Bound states of a waveguide link with two leads

· · A · · · ·
· · B C D · ·
← E F G H I J
· K L M N · ·
· · · · O → ·

A to O are unit squares. Each arrow continues its row or column to infinity. With hard walls, bound the eigenvalues λₙ of −∇² below the continuum.

Bounds are rounded outwards (lower ones down, upper ones up). Gaps and binding energies come from the printed numbers.

The leads are 1 wide, so the continuum's edge is π² = 9.869604. Hersch's method gives each shared border its own number p, and adds p∫ψ² over that border to the energy on one side and −p∫ψ² on the other, which changes nothing in total. Each piece then separates into intervals with these Robin coefficients at their ends (∞ at walls), and λ₁ is at least the lowest piece's level. The table gives each interval's two coefficients and its ground state, with rounded constants and coordinates measured within the piece, and adds up the exact levels, each rounded down.

piece | x ends: ground state | y ends: ground state | level ≥
A | (∞, ∞): sin(πx) | (−2.86, ∞): sinh(2.84(1−y)) | 9.86 − 8.07 = 1.79
B | (∞, −0.12): sin(1.49x) | (−0.93, 2.86): sinh(0.670(1−y) + 0.24) | 2.22 − 0.45 = 1.77
C | (0.12, 0.52): cos(0.758x − 0.16) | (−0.57, ∞): sin(1.09(1−y)) | 0.57 + 1.18 = 1.75
D | (−0.52, ∞): sin(1.14(1−x)) | (−0.84, ∞): sin(0.682(1−y)) | 1.30 + 0.46 = 1.76
E | (2.85, −1.38): sinh(1.31x + 0.50) | (0.57, ∞): sin(1.87(1−y)) | −1.71 + 3.48 = 1.77
F | (1.38, −0.27): sin(0.730x + 0.49) | (0.48, 0.93): cos(1.11y − 0.41) | 0.53 + 1.22 = 1.75
G | (0.27, 0.57): cos(0.876x − 0.30) | (0.52, 0.57): cos(0.999y − 0.48) | 0.76 + 0.99 = 1.75
H | (−0.57, 2.84): sin(0.606(1−x) + 0.21) | (0.74, 0.84): cos(1.18y − 0.56) | 0.36 + 1.39 = 1.75
I | (−2.84, 2.86): sinh(2.84(1−x) + 2.8) | (∞, ∞): sin(πy) | −8.07 + 9.86 = 1.79
J | (−2.86, ∞): sinh(2.84(1−x)) | (∞, ∞): sin(πy) | −8.07 + 9.86 = 1.79
K | (∞, −0.8): sin(0.759x) | (∞, −0.57): sin(1.09y) | 0.57 + 1.18 = 1.75
L | (0.8, −0.2): cos(0.604x − 0.92) | (∞, −0.48): sin(1.19y) | 0.36 + 1.40 = 1.76
M | (0.2, 0.27): cos(0.672x − 0.29) | (∞, −0.52): sin(1.14y) | 0.45 + 1.30 = 1.75
N | (−0.27, ∞): sin(1.38(1−x)) | (2.11, −0.74): sinh(0.363y + 0.17) | 1.89 − 0.14 = 1.75
O | (∞, 2.85): sin(2.43x) | (∞, −2.11): sinh(2.04y) | 5.92 − 4.17 = 1.75

The leads at E and O, with p = −2.85, have π² − 2.85² ≥ 1.74. So λ₁ ≥ 1.74.

Cutting off a lead 1.5 widths down with a Robin wall of coefficient κ leaves a tail that costs at least its threshold minus κ². So λₙ is at least the smaller of that and the cut region's n-th level, which finite elements bound by Lehmann–Goerisch. The same functions, with tails that decay at the rate κ, give upper bounds. Binding is the edge minus the upper bound.

n | κ | lower | upper | binding/edge | gap/binding
1 | 2.831 | 1.85051 | 1.85052 | 81.3% | 0.00012%
2 | 2.456 | 3.83248 | 3.83252 | 61.2% | 0.00066%
3 | 2.192 | 5.06322 | 5.06326 | 48.7% | 0.00083%
4 | 1.89 | 6.29508 | 6.29514 | 36.2% | 0.0017%
5 | 1.445 | 7.77887 | 7.77900 | 21.2% | 0.0062%
6 | 0.7879 | 9.24844 | 9.24861 | 6.29% | 0.027%
7 | 0.6319 | 9.46998 | 9.47014 | 4.05% | 0.040%

Neumann cuts at the arrows' tails leave level 8 at or above 10.00, so exactly seven levels lie below the edge. The maps give the trial probabilities in percent (uncertified), with the sign of ψ, or ± where both signs matter.

n = 1, with under 1% in the leads:
 · <1  ·  ·  ·  ·
 ·  4  9  3  ·  ·
 2 18 30 11 <1 <1
 1  7 11  4  ·  ·
 ·  ·  · <1  ·  ·

n = 2, with under 1% in the leads:
  ·  <1   ·   ·   ·   ·
  ·  +1  −3  −5   ·   ·
+12 +21  ±8 −18  −1  <1
 +9 +15  ±2  −5   ·   ·
  ·   ·   ·  <1   ·   ·

n = 3, with under 1% in the leads:
  ·  +1   ·   ·   ·   ·
  · +16 +22  +3   ·   ·
 −1  ±6 ±10  −5  <1  <1
 −1  −5 −16 −13   ·   ·
  ·   ·   ·  −1   ·   ·

n = 4, with 1% in the leads:
  ·  <1   ·   ·   ·   ·
  ·  −2  ±3 +11   ·   ·
+17  ±7 ±10 +17  +2  <1
+13  ±5 −11  ±1   ·   ·
  ·   ·   ·  <1   ·   ·

n = 5, with 3% in the leads:
  ·  +2   ·   ·   ·   ·
  · +17  ±4  −5   ·   ·
 +5  ±6  −6  ±4  <1  <1
 +1  −8  ±6 +24   ·   ·
  ·   ·   ·  +9   ·   ·

n = 6, with 12% in the leads:
  ·  <1   ·   ·   ·   ·
  ·  +3 −12  −4   ·   ·
 ±1  +8  ±2 +18 +10  +1
 −3  −1  −2  ±6   ·   ·
  ·   ·   · −17   ·   ·

n = 7, with 25% in the leads:
  ·  <1   ·   ·   ·   ·
  ·  −1  <1  −4   ·   ·
+16  −4 +10  ±6  −4  <1
 ±2 −11  ±3  ±3   ·   ·
  ·   ·   · −11   ·   ·